Partition function of an Ising spin glass on a small-world ring

Spins σ = ±1 on sites a to h have H = −ΣJσσ′ over 12 bonds.
J = 1: ab, ac, ah, de
J = −1: bc, bg, cd, cf, fg
J = 3: be
J = −3: ef, gh
Bound ln Z at kT = 3.

Bounds are rounded outwards (lower ones down, upper ones up), and the gaps between them come from the printed numbers.

As a trial state, keep only the tree ab, ah, be, cd, de, ef, gh. Correlations multiply along it, with t₁ = tanh(1/3) = 0.3215 and t₃ = tanh(1) = 0.7616, so the other bonds' J⟨σσ⟩ are: ac via bed, −t₁³t₃; bc via ed, t₁²t₃; bg via ah, t₁²t₃; cf via de, −t₁²t₃; fg via ebah, −t₁²t₃³. Gibbs–Bogoliubov adds (t₁²t₃ − t₁³t₃ − t₁²t₃³)/T to 8 ln 2 + 4 ln cosh(1/3) + 3 ln cosh(1), so ln Z ≥ 7.067.

If a random tree contains each bond with probability ρ, then H is the mean of tree models with couplings J/ρ, and convexity bounds ln Z from above. With the two trees
ab, ah, bc, be, cd, fg, gh
ac, be, bg, cf, de, ef, gh
equally likely, ln Z ≤ 8 ln 2 + (9/2) ln cosh(2/3) + 2 ln cosh(1) + (1/2) ln cosh(2) ≤ 8.009. Weighting all spanning trees by Π|J| makes ρ = |J| times the effective resistance: it runs from about 0.40 on bc to about 0.86 on gh. The unrounded values give 8.011.

Any n sites can hold Σρ ≤ n − 1, and within that limit the best ρ evens out |J|/ρ. Taking the densest part each time, and then contracting it, gives be, ef, with Σ|J| = 6 for two tree bonds; then gh, with Σ|J| = 3 for one tree bond; then ab, ac, ah, bc, bg, cf, fg, with Σ|J| = 7 for three tree bonds; then cd, de, with Σ|J| = 2 for one tree bond. So ln Z ≤ 8 ln 2 + 3 ln cosh(1) + 3 ln cosh(7/9) + ln cosh(2/3) ≤ 7.883, whatever the signs.

Splitting Z by the relative signs of some spins merges them into one, which feels the sum of their fields. Each line bounds one branch's ln Z with its own best ρ, after any constant ΣJσσ′/T among the merged spins.
b = f: field a − 2c − 2g; 7 ln 2 + ln cosh(1) + 3 ln cosh(7/9) + 2 ln cosh(1/3) ≤ 6.224
b = −f: field a + 6e; 7 ln 2 + ln cosh(2) + ln cosh(1) + 3 ln cosh(4/9) + ln cosh(1/3) ≤ 6.953
b = f = c: field 2a − d − 2g; −2/3 + 6 ln 2 + ln cosh(1) + 2 ln cosh(5/6) + 2 ln cosh(1/3) ≤ 4.662
b = f = −c: field d − 2g; 2/3 + 6 ln 2 + ln cosh(1) + ln cosh(2/3) + 3 ln cosh(1/3) ≤ 5.631
b = −f = c: field 2a − d + 6e; 6 ln 2 + ln cosh(2) + ln cosh(1) + 2 ln cosh(2/3) + ln cosh(1/3) ≤ 6.388
b = −f = −c: field d + 6e; 6 ln 2 + ln cosh(2) + ln cosh(1) + ln cosh(2/3) + ln cosh(1/3) ≤ 6.180
b = f = c = d: field 2a + e − 2g; −1 + 5 ln 2 + ln cosh(1) + 2 ln cosh(5/6) + ln cosh(1/3) ≤ 3.581
b = f = c = −d: field 2a − e − 2g; −1/3 + 5 ln 2 + ln cosh(1) + 2 ln cosh(5/6) + ln cosh(1/3) ≤ 4.248
b = f = −c = d: field e − 2g; 1 + 5 ln 2 + ln cosh(1) + ln cosh(2/3) + 2 ln cosh(1/3) ≤ 5.217
b = f = −c = −d: field −e − 2g; 1/3 + 5 ln 2 + ln cosh(1) + ln cosh(2/3) + 2 ln cosh(1/3) ≤ 4.550
b = −f = c = d: field 2a + 7e; −1/3 + 5 ln 2 + ln cosh(7/3) + ln cosh(1) + ln cosh(2/3) + ln cosh(1/3) ≤ 5.478
b = −f = c = −d: field 2a + 5e; 1/3 + 5 ln 2 + ln cosh(5/3) + ln cosh(1) + ln cosh(2/3) + ln cosh(1/3) ≤ 5.504
b = −f = −c = d: field 7e; 1/3 + 5 ln 2 + ln cosh(7/3) + ln cosh(1) + ln cosh(1/3) ≤ 5.937
b = −f = −c = −d: field 5e; −1/3 + 5 ln 2 + ln cosh(5/3) + ln cosh(1) + ln cosh(1/3) ≤ 4.630
The table sums Z over these branches and those of further splits, giving each its own retuned tree for the lower bound. The spins are picked greedily for the upper bound, in an untimed search. Gaps are relative to ln Z − 8 ln 2, which by enumeration is 1.658.
spins merged | ln Z ≥ | ln Z ≤ | gap | time
bf | 7.151 | 7.347 | 12% | 0.05 s
bfc | 7.198 | 7.288 | 5.4% | 0.06 s
bfcd | 7.200 | 7.209 | 0.54% | 0.05 s
bfcdh | 7.202 | 7.203 | 0.060% | 0.02 s

Of one ring of 3 bonds, that one is frustrated; of six rings of 4 bonds, bcfe, befg and cdef are frustrated. Enumeration gives the levels −12 (×8), −10 (×10), −8 (×16), −6 (×28), … and ln Z = 7.203. Bethe's choice ρ = 1 gives 7.338, which the bounds already show to be too high. At other temperatures, without branching, ln Z is bounded as follows.
T | tree ≥ | exact | reweighted ≤
12 | 5.65 | 5.67 | 5.71
6 | 5.96 | 6.02 | 6.19
3/2 | 10.27 | 10.52 | 12.95
3/4 | 17.72 | 18.17 | 24.71